Ranking 4 shapes of H₈⁷⁺

Shape I: Sites 1–8 are fixed at (0,0,3), (0,2,1), (1,1,2), (1,3,0), (2,0,1), (2,2,3), (3,1,0) and (3,3,2), in units of 0.9/√3.
Shape II: Sites 1–8 are fixed at (0,1,3), (1,0,2), (2,1,1), (3,0,0), (3,2,2), (3,4,0), (4,1,3) and (4,3,1), in units of 0.9/√3.
Shape III: Sites 1–8 are fixed at (0,1,4), (1,0,1), (1,2,3), (2,1,2), (3,2,1), (4,1,0), (4,3,2) and (5,4,1), in units of 0.9/√3.
Shape IV: Sites 1–8 are fixed at (0,0,3), (1,1,2), (2,0,1), (2,2,3), (3,1,0), (3,3,2), (4,2,1) and (5,3,0), in units of 0.9/√3.
Each site holds a proton. An electron in ℝ³ has H = −½Δ − Σ Zᵢ/rᵢ in atomic units, Zᵢ being the 8 charges and rᵢ its distances to them. How do I, II, III and IV rank by the ground energy E, and by E + U with the nuclear repulsion U?

Bounds are rounded outwards (lower ones down, upper ones up). Differences and the percentage come from the printed bounds.

First, each one's point group, its repulsion, and the upper bound from an atomic orbital exp(−Zᵢrᵢ) on the best site:
I (C₃v): U = 7/0.9 + 12/√2.16 + 6/√2.97 + 3/√5.13 is in [20.7488, 20.7489]. Site 3 feels the potential 4/0.9 + 3/1.47 ≈ 6.49, and gives E ≤ −5.32.
II (C₂): U = 7/0.9 + 8/√2.16 + 5/√2.97 + 2/√4.32 + 3/√5.13 + 2/√6.48 + 1/2.7 is in [19.5652, 19.5653]. Site 3 feels the potential 3/0.9 + 3/1.47 + 1/1.72 ≈ 5.96, and gives E ≤ −5.09.
III (C₂): U = 7/0.9 + 8/√2.16 + 4/√2.97 + 4/√5.13 + 2/√6.48 + 2/√8.64 + 1/√11.61 is in [19.0677, 19.0678]. Site 4 feels the potential 3/0.9 + 3/1.47 + 1/2.26 ≈ 5.82, and gives E ≤ −4.98.
IV (C₂h): U = 8/0.9 + 10/√2.16 + 3/√2.97 + 4/√5.13 + 2/√6.48 + 1/√11.61 is in [20.2790, 20.2791]. Site 2 feels the potential 3/0.9 + 2/1.47 + 1/1.72 + 1/2.55 ≈ 5.67, and gives E ≤ −4.88.

By Lieb's monotonicity theorem, E can't fall if none of the 28 distances shrinks. No matching of equal nuclei does that for any two of I, II, III and IV.

Write E = −k²/2. Relative to −½Δ + k²/2, each k/rᵢ has the eigenvalue 1/n on the nth shell of Sturmians (hydrogen orbitals with exponent k) about its site. Raising these to 1/(N+1) past shell N can only strengthen the attraction, and dropping them only weaken it, so finite matrices enclose E (Birman–Schwinger). The table has these enclosures, and how many of the 6 pairs they order.
N | I | II | III | IV | by E | by E+U | time
2 | [−7.18, −4.48] | [−7.05, −4.15] | [−7.01, −4.00] | [−7.11, −4.28] | 0 | 0 | 70 ms
4 | [−6.58, −6.40] | [−6.28, −5.96] | [−6.14, −5.68] | [−6.35, −5.97] | 3 | 4 | 0.1 s
6 | [−6.556, −6.527] | [−6.243, −6.205] | [−6.073, −6.008] | [−6.293, −6.239] | 5 | 6 | 0.2 s
9 | [−6.5493, −6.5409] | [−6.235, −6.224] | [−6.062, −6.048] | [−6.284, −6.271] | 6 | 6 | 1.9 s

With the best bounds above, the differences in E are IV − I in [0.256, 0.279], II − IV in [0.036, 0.060] and III − II in [0.162, 0.187]. So I < IV < II < III. The widest enclosure is 2.9% of the least difference between I and III, 0.4789. The single orbitals wrongly put II below IV and III below IV. The differences in E + U are II − III in [0.310, 0.336], IV − II in [0.653, 0.678] and I − IV in [0.191, 0.213]. So III < II < IV < I.